Cutting a benzenoid C₂₈H₁₆ cation of seven rings into fragments: lower bounds in the Hubbard model

The neutral parent is C₂₈H₁₆, with the SMILES c1ccc2c(c1)cc1c3cccc4cccc(c5cc6ccccc6c2c15)c43. Its 28 carbons, numbered in that order, have one π orbital each, and the 34 bonds are 1–2–3–4–5–6, 7–8–…–27, 1–6, 4–26, 5–7, 8–27, 9–28, 13–28, 17–28, 18–27 and 20–25. The Hamiltonian is H = −Σ tᵢⱼhᵢⱼ + U Σ nᵢ↑nᵢ↓, where hᵢⱼ = Σσ (c†ᵢσ cⱼσ + h.c.) hops along a bond. The hopping tᵢⱼ is 0.9 on 8–9 and 17–18, and 1 on the other bonds, with U = 2.

We bound E₀, the lowest energy of this finite lattice model with 27 π electrons, using interacting pieces of at most six atoms.

Bounds are rounded outwards (lower ones down, upper ones up, after a tiny safety margin that can shift even round values), unless marked “about”. Gaps and percentages come from the printed numbers.

From above, the best determinant found gives −26.227 and a matrix-product state of bond dimension 300 gives E₀ ≤ −27.729, with a hopping energy of −37.3. For a lower bound, put xᵢ = nᵢ − 1 and qᵢ = xᵢ²/2. Since Σxᵢ = −1, the on-site terms equal 2Σqᵢ − 1, and any multiple μ(Σxᵢ + 1) can be subtracted. If H is cut into pieces, E₀ is at least the sum of their lowest eigenvalues, each taken over all electron numbers N and spins S (Anderson's bound).

Start with the bonds. Each term is shared equally among those of the 34 pieces that contain it. Here μ = −2.4, which leaves a constant of 1.4. Like pieces share a row.

piece | how many | N, S | energy ≥
−h₁₂ + q₁ + q₂ + 1.2(x₁ + x₂) | 10 | 1, 1/2 | −1.701
−h₃₄ + q₃ + (2/3)q₄ + 1.2x₃ + 0.8x₄ | 12 | 2, 0 | −1.653
−h₄₅ + (2/3)(q₄ + q₅) + 0.8(x₄ + x₅) | 10 | 2, 0 | −1.695
−0.9h₈₉ + (2/3)(q₈ + q₉) + 0.8(x₈ + x₉) | 2 | 2, 0 | −1.498

So E₀ ≥ 1.4 − 10×1.701 − 12×1.653 − 10×1.695 − 2×1.498 = −55.392. The pieces' ground states disagree: ⟨q₃⟩ is 0.206 in {3, 4} but 0.250 in {2, 3} (the symmetry-averaged trial state has 0.179). Moving a little of a term to the piece where it contributes the higher energy raises the sum.

The next table tunes the shares, then adds a free-electron piece that spans the whole graph (its minimum is −Σ|one-electron levels|), and then lets overlapping pieces trade terms Sᵢ·Sⱼ, xᵢxⱼ and longer hops that cancel in the sum. Each entry has its own tuned μ.

pieces | how many | atoms in each | equal | tuned | free piece | trades | gap/hopping energy | seconds
bonds | 34 | 2 | −54.19 | −53.94 | −36.41 | −36.41 | 23% | 3.4
stars (an atom and its neighbours) | 28 | 3–4 | −34.25 | −32.10 | −31.77 | −31.40 | 9.8% | 7.2
connected triples | 52 | 3 | −38.25 | −36.78 | −33.13 | −32.79 | 14% | 15
hexagons | 7 | 6 | −33.59 | −33.50 | −31.17 | −30.86 | 8.4% | 18
connected sets of four | 94 | 4 | −38.73 | −31.71 | −31.39 | −30.43 | 7.2% | 120
bonds with all their neighbours | 34 | 4–6 | −34.45 | −31.39 | −31.08 | −29.44 | 4.6% | 95

For the bonds with all their neighbours, the three steps remove 46%, 5% and 24% of the equal shares' gap. The connected sets of four end above the hexagons, although the latter have up to six atoms. Without the free piece, the tuned bonds do worse than simply dropping U, which gives about −39.20.

Here is a whole certificate on the hexagons, with the shares from the column “free piece” rounded. Here μ = −0.7, which leaves a constant of −0.3. Copies are images under the twofold symmetry of H. A piece's slack is its mean in the symmetry-averaged trial state less its bound.

piece | copies | N, S | energy ≥ | slack
−0.9(h₁₂ + h₁₆ + h₂₃) − 0.6h₃₄ − 0.2h₄₅ − 0.5h₅₆ + 2(q₁ + q₂ + q₃ + q₆) + 1.5q₄ + 1.2q₅ + 0.6(x₁ + x₂ + x₃ + x₆) + 0.4x₄ + 0.3x₅ | 2 | 6, 0 | −3.211 | 0.325
−0.2(h₄₅ + h₄,₂₆ + h₂₆,₂₇) − 0.4h₅₇ − 0.5h₇₈ − 0.3h₈,₂₇ + 0.5q₄ + 0.8(q₅ + q₂₇) + 2q₇ + 1.6q₈ + q₂₆ + 0.2x₄ + 0.3(x₅ + x₂₆ + x₂₇) + 0.6x₇ + 0.4x₈ | 2 | 5, 1/2 | −1.188 | 0.461
−0.1(h₈₉ + h₈,₂₇ + h₉,₂₈ + h₁₇,₁₈ + h₁₇,₂₈ + h₁₈,₂₇) + 0.4(q₈ + q₁₈ + q₂₇ + q₂₈) + 0.3(q₉ + q₁₇) + 0.1(x₈ + x₉ + x₁₇ + x₁₈) | 1 | 6, 0 | −0.401 | 0.249
−0.6h₉,₁₀ − 0.3h₉,₂₈ − 0.9(h₁₀,₁₁ + h₁₁,₁₂) − 0.5h₁₂,₁₃ − 0.2h₁₃,₂₈ + 1.7q₉ + 2(q₁₀ + q₁₁ + q₁₂) + q₁₃ + 0.8q₂₈ + 0.5x₉ + 0.6(x₁₀ + x₁₁ + x₁₂) + 0.3(x₁₃ + x₂₈) | 2 | 5, 1/2 | −2.657 | 0.315
−0.1(h₁₂ + h₁₆ + h₂₃ + h₁₀,₁₁ + h₁₁,₁₂ + h₁₄,₁₅ + h₁₅,₁₆ + h₂₁,₂₂ + h₂₂,₂₃ + h₂₃,₂₄) − 0.4(h₃₄ + h₉,₁₀ + h₁₆,₁₇ + h₂₄,₂₅) − 0.6(h₄₅ + h₅₇ + h₈,₂₇ + h₉,₂₈ + h₁₃,₂₈ + h₁₇,₂₈ + h₁₈,₂₇ + h₁₉,₂₀ + h₂₀,₂₅ + h₂₆,₂₇) − 0.8(h₄,₂₆ + h₈₉ + h₁₇,₁₈ + h₂₅,₂₆) − 0.5(h₅₆ + h₇₈ + h₁₂,₁₃ + h₁₃,₁₄ + h₁₈,₁₉ + h₂₀,₂₁) + 0.1(x₁ + x₂ + x₃ + x₄ + x₅ + x₆ + x₇ + x₉ + x₁₀ + x₁₁ + x₁₂ + x₁₃ + x₁₄ + x₁₅ + x₁₆ + x₁₇ + x₁₉ + x₂₀ + x₂₁ + x₂₂ + x₂₃ + x₂₄ + x₂₅ + x₂₆ + x₂₇ + x₂₈) + 0.2(x₈ + x₁₈) | 1 | free | −16.481 | 1.112

So E₀ ≥ −0.3 − 2×3.211 − 2×1.188 − 0.401 − 2×2.657 − 16.481 = −31.294. The slacks of all copies add up to 3.563, which is this certificate's gap up to rounding, and 31% of that lies in the free piece. The best entry in the table of all the cuts gives −29.44 ≤ E₀ ≤ −27.729.